A lower bound from overlapping impurity models for a C₁₄H₁₄ non-Kekulé diradical with one hexagon in the Hubbard model

The molecule is C₁₄H₁₄, with the SMILES [CH2]C(=C)C1=CC(=C)C(=C)C(C([CH2])=C)=C1. Its 14 carbons, numbered in that order, have one π orbital each, and the 14 bonds are 1–2–3, 4–5–6–7, 8–9, 10–11–12, 2–4, 4–14, 6–8, 8–10, 10–14 and 11–13. The Hamiltonian is H = −t Σ hᵢⱼ + U Σ nᵢ↑nᵢ↓, where hᵢⱼ = Σσ (c†ᵢσ cⱼσ + h.c.) hops along a bond. Here t = 1 and U = 2, so energies are in units of t.

We bound E₀, the lowest energy of this finite lattice model with 14 π electrons, by writing H as small impurity models plus free electrons.

Bounds are rounded outwards (lower ones down, upper ones up). Gaps and their percentages come from the printed numbers.

The Hückel levels are ±2.380, ±1.874, ±1.658, ±1 (twice), ±0.270 and 0 (twice), so 14 free electrons leave an open shell, with two in the two orbitals at 0. The best determinant found, with Sᶻ = 1, gives −10.278 and a matrix-product state of bond dimension 320 gives E₀ ≤ −10.999. The difference, 0.721, serves as the correlation energy.

Let P be the spin-summed density matrix of free electrons at a temperature τ. For τ = 0.5, the best of seven tried for single atoms, the chemical potential is 0.00 and the occupations, each rounded from its full value, are 1.98, 1.95, 1.93, 1.76 (×2), 1.26, 1.00 (×2), 0.74, 0.24 (×2), 0.07, 0.05 and 0.02. In P, atom i is tied to just one other orbital, its bath fᵢ ∝ Σ Pᵢⱼcⱼ over j ≠ i. Since 2n↑n↓ = (n − 1)² + (n − 1), we take from H, for each atom, the two-orbital piece (nᵢ − 1)² − vΣσ(c†ᵢσfᵢσ + h.c.), with fᵢ normalized. What remains has no interaction, and the lowest energies of all the parts add up to a lower bound, although the fᵢ overlap. A piece's lowest energy is 0.5 − √(0.25 + 4v²). Below, fᵢ is row i of 100P, rounded and without its smallest entries, for the first of the equivalent atoms; v is tuned; and the slack is the piece's mean in the symmetry-averaged trial state less its bound.

atoms | fᵢ ∝ | v | energy ≥ | slack
1, 3 | 57c₂ − 8c₅ − 8c₁₄ | 0.22 | −0.1661 | 0.103
2 | 57c₁ + 57c₃ + 41c₄ − 5c₁₀ − 4c₆ | 1.04 | −1.6393 | 0.085
4 | 53c₅ + 52c₁₄ + 41c₂ − 12c₈ − 8c₇ − 5c₁₁ | 0.51 | −0.6360 | 0.081
5 | 53c₄ + 51c₆ − 13c₁₀ − 8c₁ − 8c₃ − 6c₉ + 3c₁₂ + 3c₁₃ | 0.42 | −0.4776 | 0.092
6 | 58c₇ + 51c₅ + 43c₈ − 13c₁₄ − 4c₂ − 3c₁₁ | 0.66 | −0.9116 | 0.065
7 | 58c₆ − 11c₉ − 8c₄ − 5c₁₀ | 0.29 | −0.2658 | 0.086
8 | 60c₉ + 45c₁₀ + 43c₆ − 12c₄ − 7c₁₂ − 7c₁₃ | 0.74 | −1.0622 | 0.068
9 | 60c₈ − 11c₇ − 8c₁₄ − 7c₁₁ − 6c₅ | 0.28 | −0.2508 | 0.079
10 | 54c₁₄ + 45c₈ + 42c₁₁ − 13c₅ − 5c₂ − 5c₇ | 0.48 | −0.5825 | 0.094
11 | 57c₁₂ + 57c₁₃ + 42c₁₀ − 7c₉ − 5c₄ − 3c₆ | 0.9 | −1.3682 | 0.072
12, 13 | 57c₁₁ − 9c₁₄ − 7c₈ + 3c₅ | 0.23 | −0.1795 | 0.103
14 | 54c₁₀ + 52c₄ − 13c₆ − 9c₁₂ − 9c₁₃ − 8c₁ − 8c₃ − 8c₉ | 0.44 | −0.5122 | 0.073

The 14 pieces add up to at least −8.3974. H's one-body matrix less theirs has eigenvalues e = ±1.066, ±0.457, ±0.335, ±0.090, ±0.068, ±0.002 and 0 (twice), and the remainder is Σ e(n − 1) over those orbitals. With 14 electrons Σ e(n − 1) is at least −4.037, so E₀ ≥ −4.037 − 8.3974 = −12.4344. The 14 pieces' slacks add up to 1.207, which is 84% of the 1.4354 between this and the upper bound.

With P unrounded, τ sets how far the baths reach. A piece can also be a bond with its baths (orthogonalized to it and each other), any one-body terms and tuned shares of U. Each bound is found and verified in about 0.2 s for atoms and 1.2 s for bonds, and gaps are shares of the correlation energy.

τ | neighbours' share of Σ Pᵢⱼ², i ≠ j | E₀ ≥ from 14 atoms | gap | E₀ ≥ from 14 bonds | gap
0.1 | 87% | −12.879 | 261% | −11.437 | 61%
0.2 | 91% | −12.581 | 219% | −11.469 | 65%
0.3 | 93% | −12.426 | 198% | −11.458 | 64%
0.5 | 96% | −12.409 | 196% | −11.413 | 57%
0.7 | 98% | −12.532 | 213% | −11.422 | 59%
1 | 99% | −12.709 | 237% | −11.466 | 65%
2 | 99.9% | −12.940 | 269% | −11.591 | 82%

Without baths, the bounds and gaps are −16.366 (744%) for atoms, −14.649 (506%) for bonds, −13.161 (300%) for triples and −11.747 (104%) for connected sets of four. At best, −11.413 ≤ E₀ ≤ −10.999. At other U, the best of those temperatures give:

U | best determinant | E₀ ≤ | τ | E₀ ≥ from atoms | gap | τ | E₀ ≥ from bonds | gap
1 | −13.154 | −13.404 | 0.2 | −14.136 | 293% | 0.1 | −13.556 | 61%
4 | −6.414 | −7.614 | 0.7 | −9.694 | 173% | 1 | −8.227 | 51%
8 | −3.423 | −4.369 | 2 | −6.271 | 201% | 2 | −4.919 | 58%